Bounds on the pair-binding energy of a seven-site cluster with 13 bonds in the attractive Hubbard model

The seven sites have one orbital each, and the 13 bonds are 1–2–…–7, 2–5, 2–7, 3–5, 3–6, 3–7, 4–7 and 5–7. The Hamiltonian is H = −t Σ hᵢⱼ + U Σ nᵢ↑nᵢ↓, where hᵢⱼ = Σσ (c†ᵢσ cⱼσ + h.c.) hops along a bond. Here t = −1 and U = −6, so energies are in units of |t|.

E(N) is the lowest energy of this finite lattice model with N electrons and any spin. We bound Δ = E(6) + E(4) − 2E(5).

Bounds are rounded outwards (lower ones down, upper ones up). Differences and percentages come from the printed numbers.

The one-electron levels are −2.274, −1 (twice), −0.753, 0, 0.836 and 4.191, so five free electrons leave an open shell, with three in the two orbitals at −1.

energy | N = 4 | N = 5 | N = 6 | second difference
free electrons | −6.548 | −7.548 | −8.548 | 0.000
least interaction energy | −12 | −12 | −18 | −6
best determinant found (upper bounds) | −14.269 | −16.193 | −21.499 | −3.382
Lanczos vector (upper bounds) | −14.943 | −16.698 | −22.079 | −3.626

The Lanczos vectors have spins 0, 1/2 and 0. To prove Δ < 0, a lower bound on E(5) must exceed the mean of its neighbours' upper bounds, −18.511. For each N we minimize ⟨H⟩ over moments for which ⟨A†B⟩ is a positive semidefinite matrix and ⟨A†(Σnᵢ − N)⟩ = 0, averaging over the 12 permutations of the sites that preserve H, and verify the dual solution in interval arithmetic. For N = 5 every multiplet has a member with total Sᶻ = ½, so that is fixed too. At odd N, operators that lead to an impossible sector are set to annihilate the state. Rung 0 draws A and B from 1, cᵢσ, nᵢ, nᵢ↑nᵢ↓, cᵢ↑cᵢ↓ and the spins Sᵢ, and each later rung adds a family, all together with adjoints, spin-rotated images and i ↔ j.

rung | added | most moments | seconds | E(4) ≥ | E(5) ≥ | E(6) ≥ | Δ ≥ | Δ ≤
0 | – | 110 | 0.09 | −18.549 | −19.549 | −26.549 | −11.702 | 2.076
1 | nᵢ↓cᵢ↑ on the 7 sites | 154 | 0.2 | −15.559 | −17.767 | −22.854 | −5.017 | −1.488
2 | c†ⱼ↓cᵢ↑cᵢ↓ on the 13 bonds | 312 | 0.3 | −15.405 | −17.529 | −22.581 | −4.590 | −1.964
3 | nᵢcⱼ↑ on the 13 bonds | 499 | 0.5 | −14.995 | −16.977 | −22.127 | −3.726 | −3.068
4 | c†ᵢσ cⱼσ′ and cᵢσ cⱼσ′ on the 13 bonds | 629 | 1.2 | −14.994 | −16.967 | −22.125 | −3.723 | −3.088
5 | c†ₖ↓cᵢ↑cᵢ↓ on the 6 pairs i, k two bonds apart | 777 | 1.7 | −14.985 | −16.901 | −22.113 | −3.702 | −3.220
6 | nᵢcₖ↑ on the 6 pairs i, k two bonds apart | 888 | 2.1 | −14.975 | −16.852 | −22.103 | −3.682 | −3.318
7 | Sᶻᵢcⱼ↑ + S⁻ᵢcⱼ↓ on the 13 bonds | 1219 | 5.6 | −14.955 | −16.821 | −22.094 | −3.653 | −3.380

Rung 1 is the first to prove Δ < 0, so no chemical potential makes N = 5 the ground state. Moving one electron between two separate copies that hold 5 each lowers their total energy by 3.380 to 3.653. The last brackets on the three energies are 0.012, 0.123 and 0.015 wide, which makes that on Δ 0.273 wide, or 7.5% of the trial states' |Δ|.

Rung 7 gives these bounds when it is told less about the sector. With only the mean number fixed, it admits an equal mixture of 4 and 6 electrons, so no list of operators could prove Δ < 0.

rung 7 with | E(4) ≥ | E(5) ≥ | E(6) ≥ | Δ ≥ | Δ ≤
no condition on Sᶻ | −14.955 | −18.534 | −22.094 | −3.653 | 0.046
only ⟨Σnᵢ⟩ = N | −14.958 | −18.550 | −22.094 | −3.656 | 0.078

These are some of the last rung's uncertified moments, with the symmetry-averaged trial states' in brackets.

moment | N = 4 | N = 5 | N = 6
⟨n₁⟩ | 0.049 (0.043) | 0.185 (0.132) | 0.067 (0.049)
⟨n₂⟩ | 0.550 (0.545) | 0.742 (0.529) | 0.562 (0.543)
⟨n₃⟩ | 0.938 (0.946) | 1.132 (1.348) | 1.558 (1.576)
⟨n₄⟩ | 0.293 (0.287) | 0.339 (0.147) | 0.349 (0.341)
Σ⟨nᵢ↑nᵢ↓⟩ | 1.701 (1.701) | 1.820 (1.837) | 2.555 (2.550)

Around other electron numbers, rung 7 gives:

N | E(N) ≥ | E(N) ≤ | Δ ≥ | trial Δ | Δ ≤
2 | −7.627 | −7.626 | – | – | –
3 | −9.539 | −9.524 | −3.534 | −3.521 | −3.491
4 | −14.955 | −14.943 | 3.526 | 3.664 | 3.688
5 | −16.821 | −16.698 | −3.653 | −3.626 | −3.380
6 | −22.094 | −22.079 | 3.466 | 3.617 | 3.647
7 | −23.871 | −23.843 | −2.976 | −2.930 | −2.874
8 | −28.568 | −28.537 | 3.124 | 3.204 | 3.266
9 | −30.079 | −30.027 | – | – | –